A sum of squares for spinless fermions on a tree of six sites

The c are fermion operators, and n = c†c. There are N particles. Enclose the lowest eigenvalue E₀ of
  (a) H = 3n₁n₂ + 3n₂n₃ + 4n₃n₄ + 4n₃n₅ + 4n₃n₆ − (c†₁c₂ + c†₂c₃ + c†₃c₄ + c†₃c₅ + c†₃c₆ + h.c.); N = 2
  (b) H = 4n₁n₂ + 4n₂n₃ + 4n₃n₄ + 4n₃n₅ + 4n₃n₆ − (c†₁c₂ + c†₂c₃ + 2c†₃c₄ + 2c†₃c₅ + 2c†₃c₆ + h.c.); N = 3

Bounds are rounded outwards (lower ones down, upper ones up). Unless stated otherwise, percentages come from the rounded numbers as printed.

(a) The aim is to write the energy as a constant plus squares A†A, whose means cannot be negative. H is unchanged by complex conjugation and the site permutations (4 5 6) and (4 5). Average the ground state over the group that these generate, and write ≃ between operators that then have equal means. Then H ≃ −2c†₁c₂ − 2c†₂c₃ − 6c†₃c₄ + 3n₁n₂ + 3n₂n₃ + 12n₃n₄. Take
  A₁ = n₁c₂ − 2n₃c₂ − 3n₃c₄ − 6n₃c₆
    A₁†A₁ = n₁n₂ + 4n₂n₃ + 9n₃n₄ + 36n₃n₆ − 4n₁n₂n₃ + (6n₃c†₂c₄ + 12n₃c†₂c₆ + 18n₃c†₄c₆ − 3n₁n₃c†₂c₄ − 6n₁n₃c†₂c₆ + h.c.) ≃ n₁n₂ + 4n₂n₃ + 45n₃n₄ + 36n₃c†₂c₄ + 36n₃c†₄c₅ − 4n₁n₂n₃ − 18n₁n₃c†₂c₄
  A₂ = 2c†₂ + 3c†₃ − n₁c†₂ + 2n₃c†₄ + 2n₃c†₅ + 2n₃c†₆
    A₂†A₂ = 13 − 3n₁ − 4n₂ + 3n₃ + 3n₁n₂ − 4n₃n₄ − 4n₃n₅ − 4n₃n₆ − (6c†₂c₃ + 6c†₃c₄ + 6c†₃c₅ + 6c†₃c₆ − 3n₁c†₂c₃ + 4n₃c†₂c₄ + 4n₃c†₂c₅ + 4n₃c†₂c₆ + 4n₃c†₄c₅ + 4n₃c†₄c₆ + 4n₃c†₅c₆ − 2n₁n₃c†₂c₄ − 2n₁n₃c†₂c₅ − 2n₁n₃c†₂c₆ + h.c.) ≃ 13 − 3n₁ − 4n₂ + 3n₃ − 12c†₂c₃ − 36c†₃c₄ + 3n₁n₂ − 12n₃n₄ + 6n₁c†₂c₃ − 24n₃c†₂c₄ − 24n₃c†₄c₅ + 12n₁n₃c†₂c₄
  A₃ = 1 − n₃ − c†₁c₂ − c†₂c₁ + 2n₂n₃
    A₃² = 1 + n₁ + n₂ − n₃ − 2n₁n₂ + 4n₂n₃ − (2c†₁c₂ + h.c.) ≃ 1 + n₁ + n₂ − n₃ − 4c†₁c₂ − 2n₁n₂ + 4n₂n₃
  A₄ = c†₂c₃ − 5n₁n₂
    A₄†A₄ = n₃ + 25n₁n₂ − n₂n₃ − (5n₁c†₂c₃ + h.c.) ≃ n₃ + 25n₁n₂ − n₂n₃ − 10n₁c†₂c₃
Let W = 10A₁†A₁ + 15A₂†A₂ + 45A₃² + 9A₄†A₄, and compare it with the energy term by term:
operator | coefficient in W | in 90H
c†₁c₂ | 45·(−4) = −180 | −180
c†₂c₃ | 15·(−12) = −180 | −180
c†₃c₄ | 15·(−36) = −540 | −540
n₁n₂ | 10 + 15·3 + 45·(−2) + 9·25 = 190 | 270
n₂n₃ | 10·4 + 45·4 + 9·(−1) = 211 | 270
n₃n₄ | 10·45 + 15·(−12) = 270 | 1080
n₁n₂n₃ | 10·(−4) = −40 | 0
n₁n₃c†₂c₄ | 10·(−18) + 15·12 = 0 | 0
n₃c†₂c₄ | 10·36 + 15·(−24) = 0 | 0
n₃c†₄c₅ | 10·36 + 15·(−24) = 0 | 0
n₂ | 15·(−4) + 45 = −15 | 0
n₁ | 15·(−3) + 45 = 0 | 0
n₃ | 15·3 + 45·(−1) + 9 = 9 | 0
n₁c†₂c₃ | 15·6 + 9·(−10) = 0 | 0
1 | 15·13 + 45 = 240 | 0
So 90H ≃ W − 240 + 15n₂ − 9n₃ + 80n₁n₂ + 59n₂n₃ + 810n₃n₄ + 40n₁n₂n₃. As ⟨W⟩ ≥ 0 and products of n's have means in [0, 1] and the other terms in [−½, ½], E₀ ≥ (−240 − 9)/90 = −83/30 ≥ −2.7667.

For an upper bound, take the state (unnormalized; a ket lists its sites' occupations, and its own creation operators stand in the order of those sites):
  |110000⟩ + 5|101000⟩ + 3|100100⟩ + 3|100010⟩ + 3|100001⟩ + 2|011000⟩ + 2|010100⟩ + 2|010010⟩ + 2|010001⟩ on sites 1, 2, 3, 4, 5 and 6, with ⟨c†₁c₂⟩ = 28/69, ⟨c†₂c₃⟩ = 5/69, ⟨c†₃c₄⟩ = ⟨c†₃c₅⟩ = ⟨c†₃c₆⟩ = 19/69, ⟨n₁n₂⟩ = 1/69, ⟨n₂n₃⟩ = 4/69, ⟨n₃n₄⟩ = ⟨n₃n₅⟩ = ⟨n₃n₆⟩ = 0
This gives −2·(28/69) − 2·(5/69) − 6·(19/69) = −60/23 from the hopping and 3·(1/69) + 3·(4/69) = 5/23 from the interaction. So ⟨H⟩ = −55/23 ≤ −2.3913.

Hence −2.7667 ≤ E₀ ≤ −2.3913, a gap of 14% of the energy that the trial state gains by hopping (2.609). Numerically (uncertified) E₀ ≈ −2.4250, so the lower bound has 91% of the slack. Of the unrounded lower bound's slack in the ground state, in shares rounded to add up, the squares in turn hold 1%, 30%, 18%, under 1%, and the leftover terms 51%.

(b) Average as before. Then H ≃ −2c†₁c₂ − 2c†₂c₃ − 12c†₃c₄ + 4n₁n₂ + 4n₂n₃ + 12n₃n₄. Take
  A₁ = 2n₃c₂ + 6n₃c₄ + 3n₃c₅ + 6n₃c₆
    A₁†A₁ = 4n₂n₃ + 36n₃n₄ + 9n₃n₅ + 36n₃n₆ + (12n₃c†₂c₄ + 6n₃c†₂c₅ + 12n₃c†₂c₆ + 18n₃c†₄c₅ + 36n₃c†₄c₆ + 18n₃c†₅c₆ + h.c.) ≃ 4n₂n₃ + 81n₃n₄ + 60n₃c†₂c₄ + 144n₃c†₄c₅
  A₂ = c†₂ + 4c†₅ + 2c†₆ − n₃c†₂ − 4n₃c†₅ − 2n₃c†₆
    A₂†A₂ = 21 − n₂ − 21n₃ − 16n₅ − 4n₆ + n₂n₃ + 16n₃n₅ + 4n₃n₆ − (4c†₂c₅ + 2c†₂c₆ + 8c†₅c₆ − 4n₃c†₂c₅ − 2n₃c†₂c₆ − 8n₃c†₅c₆ + h.c.) ≃ 21 − n₂ − 21n₃ − 20n₄ − 12c†₂c₄ − 16c†₄c₅ + n₂n₃ + 20n₃n₄ + 12n₃c†₂c₄ + 16n₃c†₄c₅
  A₃ = 2n₃ − c†₃c₂ − 2c†₃c₄ − 4c†₃c₆ + 12n₃n₅
    A₃†A₃ = n₂ + 4n₃ + 4n₄ + 16n₆ − n₂n₃ − 4n₃n₄ + 192n₃n₅ − 16n₃n₆ − (2c†₂c₃ − 2c†₂c₄ − 4c†₂c₆ + 4c†₃c₄ + 8c†₃c₆ − 8c†₄c₆ + 2n₃c†₂c₄ + 4n₃c†₂c₆ + 8n₃c†₄c₆ + 12n₅c†₂c₃ + 24n₅c†₃c₄ + 48n₅c†₃c₆ + h.c.) ≃ n₂ + 4n₃ + 20n₄ − 4c†₂c₃ + 12c†₂c₄ − 24c†₃c₄ + 16c†₄c₅ − n₂n₃ + 172n₃n₄ − 12n₃c†₂c₄ − 16n₃c†₄c₅ − 24n₄c†₂c₃ − 144n₄c†₃c₅
  A₄ = 10 − 8n₃ − 6n₄ − 2c†₂c₃ − 3c†₄c₃ − 6c†₅c₃ − 6c†₆c₃ (a G condition, as squares of one-body operators are called)
    A₄†A₄ = 100 − 11n₃ − 84n₄ − 4n₂n₃ + 87n₃n₄ − 36n₃n₅ − 36n₃n₆ − (20c†₂c₃ + 12c†₃c₄ + 60c†₃c₅ + 60c†₃c₆ + 6n₃c†₂c₄ + 12n₃c†₂c₅ + 12n₃c†₂c₆ + 18n₃c†₄c₅ + 18n₃c†₄c₆ + 36n₃c†₅c₆ − 12n₄c†₂c₃ − 36n₄c†₃c₅ − 36n₄c†₃c₆ + h.c.) ≃ 100 − 11n₃ − 84n₄ − 40c†₂c₃ − 264c†₃c₄ − 4n₂n₃ + 15n₃n₄ − 60n₃c†₂c₄ − 144n₃c†₄c₅ + 24n₄c†₂c₃ + 144n₄c†₃c₅
  A₅ = c†₁c†₂ (a Q condition, as squares of pairs c†c† are called)
    A₅†A₅ = 1 − n₁ − n₂ + n₁n₂
  (Σn − 3) ≃ −3 + n₁ + n₂ + n₃ + 3n₄, whose mean is 0
Let W = A₁†A₁ + A₂†A₂ + A₃†A₃ + A₄†A₄ + 28A₅†A₅ + 28(Σn − 3):
operator | in W | in 24H
c†₁c₂ | 0 | −48
c†₂c₃ | −4 − 40 = −44 | −48
c†₃c₄ | −24 − 264 = −288 | −288
n₁n₂ | 28 | 96
n₂n₃ | 4 + 1 − 1 − 4 = 0 | 96
n₃n₄ | 81 + 20 + 172 + 15 = 288 | 288
n₃c†₂c₄ | 60 + 12 − 12 − 60 = 0 | 0
n₃c†₄c₅ | 144 + 16 − 16 − 144 = 0 | 0
n₂ | −1 + 1 + 28·(−1) + 28 = 0 | 0
n₃ | −21 + 4 − 11 + 28 = 0 | 0
c†₂c₄ | −12 + 12 = 0 | 0
n₄ | −20 + 20 − 84 + 28·3 = 0 | 0
c†₄c₅ | −16 + 16 = 0 | 0
n₄c†₂c₃ | −24 + 24 = 0 | 0
n₄c†₃c₅ | −144 + 144 = 0 | 0
n₁ | 28·(−1) + 28 = 0 | 0
1 | 21 + 100 + 28 + 28·(−3) = 65 | 0
So 24H ≃ W − 65 − 48c†₁c₂ − 4c†₂c₃ + 68n₁n₂ + 96n₂n₃. Thus E₀ ≥ (−65 − 24 − 2)/24 = −91/24 ≥ −3.7917.

For an upper bound, take the product:
  3|10⟩ + 2|01⟩ on sites 1 and 2, with ⟨c†₁c₂⟩ = 6/13, ⟨n₁n₂⟩ = 0, ⟨n₂⟩ = 4/13
  3|1100⟩ − 2|1010⟩ − |1001⟩ − 6|0110⟩ − 4|0101⟩ + |0011⟩ on sites 3, 4, 5 and 6, with ⟨c†₃c₄⟩ = 16/67, ⟨c†₃c₅⟩ = 17/67, ⟨c†₃c₆⟩ = ⟨n₃⟩ = 14/67, ⟨n₃n₄⟩ = 9/67, ⟨n₃n₅⟩ = 4/67, ⟨n₃n₆⟩ = 1/67
The blocks are created one after another. Between two of them, hopping has mean 0, and densities are independent. This gives −2·(6/13) − 4·(16/67) − 4·(17/67) − 4·(14/67) = −3248/871 from the hopping and 4·(4/13)·(14/67) + 4·(9/67) + 4·(4/67) + 4·(1/67) = 952/871 from the interaction. So ⟨H⟩ = −2296/871 ≤ −2.6360.

Hence −3.7917 ≤ E₀ ≤ −2.6360, a gap of 31% of the energy that the trial state gains by hopping (3.729). Numerically E₀ ≈ −2.7469, so the lower bound has 90% of the slack. The squares hold 2%, 14%, 19%, 33%, under 1%, and the leftover terms 32%.